Degenerate orbitals and ferromagnetism on a graph of six sites and nine bonds

N electrons have the one-particle Hamiltonian T for each spin, and a repulsion U > 0 on every site. Find the lowest eigenvalue E₀ and all ground states for
  (a) T = (−2c₁†c₂ + c₂†c₃ − c₂†c₄ + c₂†c₅ − c₃†c₄ + 2c₃†c₅ + c₃†c₆ − c₄†c₅ + c₅†c₆ + h.c.) + 2c₁†c₁ − c₄†c₄ − c₆†c₆; N = 3
  (b) T = (−2c₁†c₂ + 2c₂†c₃ − 2c₂†c₄ + 4c₂†c₅ − c₃†c₄ + c₃†c₅ − c₃†c₆ − 2c₄†c₅ + c₅†c₆ + h.c.) − c₁†c₁ − 3c₃†c₃ − 4c₄†c₄ − 4c₆†c₆; N = 3
  (c) T = (c₁†c₂ + c₂†c₃ + c₂†c₄ + c₂†c₅ + c₃†c₄ + 2c₃†c₅ + c₃†c₆ + c₄†c₅ + c₅†c₆ + h.c.) + c₂†c₂ + c₃†c₃ + c₅†c₅; N = 3
  (d) T = (2c₁†c₂ + 4c₂†c₃ + 4c₂†c₄ + 2c₂†c₅ + 4c₃†c₄ + 6c₃†c₅ + 2c₃†c₆ + 2c₄†c₅ + 2c₅†c₆ + h.c.) + c₂†c₂ + 4c₃†c₃ + c₅†c₅ − 3c₆†c₆; N = 3

(a) With b = 2c₁ − c₂, c₂ + c₃ − c₄ + c₅, c₃ + c₅ + c₆, Σ b†b has T's hoppings and the diagonal (4, 2, 2, 1, 2, 1). So T = Σ b†b − 2Σ c†c, and as the squares and the repulsion are nonnegative, E₀ ≥ −2N = −6. Equality requires that no site is doubly occupied, and that all electrons are in orbitals that every b annihilates. These are spanned by
  φ₁ = (1, 2, 0, 2, 0, 0)
  φ₂ = (0, 0, −1, 0, 1, 0)
  φ₃ = (1, 2, −2, 0, 0, 2)
Filling each with spin up reaches the bound. Sites 4, 5 and 6 belong to one orbital each, so in a ground state each orbital has just one electron. Where two orbitals overlap, avoiding double occupancy then makes their spins symmetric (Mielke and Tasaki). Some of the overlaps link φ₁ and φ₃ at site 1; φ₂ and φ₃ at site 3, so the ground states are one multiplet of spin 3/2, at E₀ = −6.

(b) With b = 2c₁ − c₂, 2c₂ + c₃ − c₄ + 2c₅, c₃ − c₅ − c₆, Σ b†b has T's hoppings and the diagonal (4, 5, 2, 1, 5, 1). So T = Σ b†b − 5Σ c†c, and E₀ ≥ −5N = −15. The null orbitals are
  φ₁ = (1, 2, 0, 4, 0, 0)
  φ₂ = (−3, −6, 4, 0, 4, 0)
  φ₃ = (−1, −2, 4, 0, 0, 4)
Sites 4, 5 and 6 belong to one orbital each. Some of the overlaps link φ₁ and φ₂ at site 1; φ₁ and φ₃ at site 1, so the ground states are one multiplet of spin 3/2, at E₀ = −15.

(c) With b = c₁ + c₂, c₂ + c₃ + c₄ + c₅, c₃ + c₅ + c₆, Σ b†b has T's hoppings and the diagonal (1, 2, 2, 1, 2, 1). So T = Σ b†b − Σ c†c, and E₀ ≥ −N = −3. The null orbitals are
  φ₁ = (1, −1, 0, 1, 0, 0)
  φ₂ = (0, 0, −1, 0, 1, 0)
  φ₃ = (−1, 1, −1, 0, 0, 1)
Sites 4, 5 and 6 belong to one orbital each. Some of the overlaps link φ₁ and φ₃ at site 1; φ₂ and φ₃ at site 3, so the ground states are one multiplet of spin 3/2, at E₀ = −3.

(d) With b = 2c₁ + c₂, 2c₂ + 2c₃ + 2c₄ + c₅, 2c₃ + 2c₅ + c₆, Σ b†b has T's hoppings and the diagonal (4, 5, 8, 4, 5, 1). So T = Σ b†b − 4Σ c†c, and E₀ ≥ −4N = −12. The null orbitals are
  φ₁ = (1, −2, 0, 2, 0, 0)
  φ₂ = (−1, 2, −4, 0, 4, 0)
  φ₃ = (−1, 2, −2, 0, 0, 4)
Sites 4, 5 and 6 belong to one orbital each. Some of the overlaps link φ₁ and φ₂ at site 1; φ₁ and φ₃ at site 1, so the ground states are one multiplet of spin 3/2, at E₀ = −12.